The order of levels in a three-term power-law potential in three dimensions

(a) A particle in three dimensions has H = −∇² + V with V = r³/4 − 2r + 2/r² (ħ²/2m = 1). Let E(n, ℓ) be the level with n radial nodes and angular momentum ℓ ≥ 0. Place E(1, 0) among the nodeless levels E(0, ℓ).
(b) A particle in three dimensions has H = −∇² + V with V = r³/4 − 2r + 6/r² (ħ²/2m = 1). Place E(1, 2) among the nodeless levels E(0, ℓ). The rest is as in (a).

Bounds are rounded outwards (lower ones down, upper ones up). Percentages come from the rounded numbers as printed.

(a) Sector ℓ = 0. Here ∇²ψ = ψ″ + 2ψ′/r, with weight r². The isotonic potential V₀ = 4r²/9 + 2/r² has levels eₙ = (2/3)(4n + 5). Since
  V − V₀ + 47/12 = r³/4 − 4r²/9 − 2r + 47/12 = (r − 7/3)²(r/4 + 23/32) + (1/288)(r − 1)² ≥ 0
min–max gives E(1, 0) ≥ 6 − 47/12 = 25/12.

Take φ = r⁴ e^(−3r) and the orthogonal χ = (r − 11/6)φ. Matrix elements are taken as (g, Hh) = ∫(g′h′ + Vgh). Averaging over the normalized φ², ⟨rⁿ⁺¹⟩/⟨rⁿ⟩ = (n + 11)/6, so ⟨1/r²⟩ = 2/5, ⟨1/r⟩ = 3/5, ⟨r⟩ = 11/6, ⟨r²⟩ = 11/3, ⟨r³⟩ = 143/18, ⟨r⁴⟩ = 1001/54 and ⟨r⁵⟩ = 5005/108. Then
  (φ, Hφ) = ⟨r³/4 − 2r + 9 − 24/r + 18/r²⟩ = 143/72 − 11/3 + 9 − 72/5 + 36/5 = 43/360
  (φ, Hχ) = ⟨r⁴/4 − 11r³/24 − 2r² + 38r/3 − 87/2 + 66/r − 33/r²⟩ = 1001/216 − 1573/432 − 22/3 + 209/9 − 87/2 + 198/5 − 66/5 = −157/720
  (χ, Hχ) = ⟨r⁵/4 − 11r⁴/12 − 167r³/144 + 49r²/3 − 1255r/18 + 625/4 − 484/(3r) + 121/(2r²)⟩ = 5005/432 − 11011/648 − 23881/2592 + 539/9 − 13805/108 + 625/4 − 484/5 + 121/5 = 14189/12960
  ‖χ‖² = ⟨r² − 11r/3 + 121/36⟩ = 11/3 − 121/18 + 121/36 = 11/36
The Ritz values solve (E − 43/360)(E − 14189/3960) = 24649/158400, so E(0, 0) ≤ 7331/3960 − √((381/220)² + 24649/158400) < 0.08 and E(1, 0) ≤ 7331/3960 + √((381/220)² + 24649/158400) < 3.63.

Sector ℓ = 2, where ψ = r²f(r) times a harmonic and the weight is r⁶. Take f = φ = r^(11/2) e^(−4r), so that f′/φ = 11/(2r) − 4. Averaging over the normalized φ², ⟨rⁿ⁺¹⟩/⟨rⁿ⟩ = (n + 18)/8, so ⟨1/r²⟩ = 4/17, ⟨1/r⟩ = 8/17, ⟨r⟩ = 9/4 and ⟨r³⟩ = 855/64. Then
  kinetic = ⟨16 − 44/r + 121/(4r²)⟩ = 16 − 352/17 + 121/17 = 41/17
  potential = ⟨r³/4 − 2r + 2/r²⟩ = 855/256 − 9/2 + 8/17 = −3001/4352
and E(0, 2) ≤ 41/17 − 3001/4352 = 7495/4352 < 1.73.

Sector ℓ = 4, where ψ = r⁴f(r) times a harmonic and the weight is r¹⁰. Here H ≥ inf U with U = V + div W − W² and div W = W′ + 10W/r. For W = 3r/4,
  div W = 33/4 and W² = 9r²/16
  U = r³/4 − 9r²/16 − 2r + 33/4 + 2/r²
  r²(U − 23/6) = r⁵/4 − 9r⁴/16 − 2r³ + 53r²/12 + 2 = r(r − 8/3)²(r²/4 + 37r/48 + 1/3) + (77/108)(r − 128/77)² + 62/2079 ≥ 0
so E(0, 4) ≥ 23/6 > 3.83.

So E(0, 2) < E(1, 0) < E(0, 4), with 2.08 ≤ E(1, 0) ≤ 3.63, a width of 48% of its numerical height above E(0, 0). These bounds don't place E(0, 3). Numerically (uncertified), E(1, 0) ≈ 3.201, E(0, 0) ≈ −0.025, E(0, 2) ≈ 1.657, E(0, 3) ≈ 2.936 and E(0, 4) ≈ 4.378.

(b) Sector ℓ = 2. Writing ψ = r²Yf(r), with Y a spherical harmonic, makes f a radial function in 7 dimensions, with ∇²f = f″ + 6f′/r and weight r⁶. The isotonic potential V₀ = 9r²/16 + 6/r² has levels eₙ = (3/4)(4n + 9). Since
  V − V₀ + 37/8 = r³/4 − 9r²/16 − 2r + 37/8 = (r − 5/2)²(r/4 + 7/16) + (1/4)(r − 11/4)² ≥ 0
min–max gives E(1, 2) ≥ 39/4 − 37/8 = 41/8.

Take φ = r⁸ e^(−5r) and the orthogonal χ = (r − 23/10)φ. Averaging over the normalized φ², ⟨rⁿ⁺¹⟩/⟨rⁿ⟩ = (n + 23)/10, so ⟨1/r²⟩ = 50/231, ⟨1/r⟩ = 5/11, ⟨r⟩ = 23/10, ⟨r²⟩ = 138/25, ⟨r³⟩ = 69/5, ⟨r⁴⟩ = 897/25 and ⟨r⁵⟩ = 24219/250. Then
  (φ, Hφ) = ⟨r³/4 − 2r + 25 − 80/r + 70/r²⟩ = 69/20 − 23/5 + 25 − 400/11 + 500/33 = 1741/660
  (φ, Hχ) = ⟨r⁴/4 − 23r³/40 − 2r² + 148r/5 − 285/2 + 262/r − 161/r²⟩ = 897/100 − 1587/200 − 276/25 + 1702/25 − 285/2 + 1310/11 − 1150/33 = −241/1320
  (χ, Hχ) = ⟨r⁵/4 − 23r⁴/20 − 271r³/400 + 171r²/5 − 10779r/50 + 2441/4 − 782/r + 3703/(10r²)⟩ = 24219/1000 − 20631/500 − 18699/2000 + 23598/125 − 247917/500 + 2441/4 − 3910/11 + 2645/33 = 19859/13200
  ‖χ‖² = ⟨r² − 23r/5 + 529/100⟩ = 138/25 − 529/50 + 529/100 = 23/100
The Ritz values solve (E − 1741/660)(E − 19859/3036) = 58081/400752, so E(0, 2) ≤ 23223/5060 − √((14813/7590)² + 58081/400752) < 2.602 and E(1, 2) ≤ 23223/5060 + √((14813/7590)² + 58081/400752) < 6.578.

Sector ℓ = 4, where ψ = r⁴f(r) times a harmonic and the weight is r¹⁰. Take f = φ = r⁸ e^(−5r), so that f′/φ = 8/r − 5. Averaging over the normalized φ², ⟨rⁿ⁺¹⟩/⟨rⁿ⟩ = (n + 27)/10, so ⟨1/r²⟩ = 2/13, ⟨1/r⟩ = 5/13, ⟨r⟩ = 27/10 and ⟨r³⟩ = 5481/250. Then
  kinetic = ⟨25 − 80/r + 64/r²⟩ = 25 − 400/13 + 128/13 = 53/13
  potential = ⟨r³/4 − 2r + 6/r²⟩ = 5481/1000 − 27/5 + 12/13 = 13053/13000
and E(0, 4) ≤ 53/13 + 13053/13000 = 5081/1000 = 5.081.

Sector ℓ = 6, where ψ = r⁶f(r) times a harmonic and the weight is r¹⁴. Here H ≥ inf U with U = V + div W − W² and div W = W′ + 14W/r. For W = 3r/4,
  div W = 45/4 and W² = 9r²/16
  U = r³/4 − 9r²/16 − 2r + 45/4 + 6/r²
  r²(U − 37/5) = r⁵/4 − 9r⁴/16 − 2r³ + 77r²/20 + 6 = r(r − 14/5)²(r²/4 + 67r/80 + 73/100) + (343/250)(r − 73/35)² + 197/6250 ≥ 0
so E(0, 6) ≥ 37/5 = 7.4.

So E(0, 4) < E(1, 2) < E(0, 6), with 5.125 ≤ E(1, 2) ≤ 6.578, a width of 39% of its numerical height above E(0, 2). These bounds don't place E(0, 5). Numerically (uncertified), E(1, 2) ≈ 6.3045, E(0, 2) ≈ 2.5345, E(0, 4) ≈ 5.0295, E(0, 5) ≈ 6.5212 and E(0, 6) ≈ 8.1287.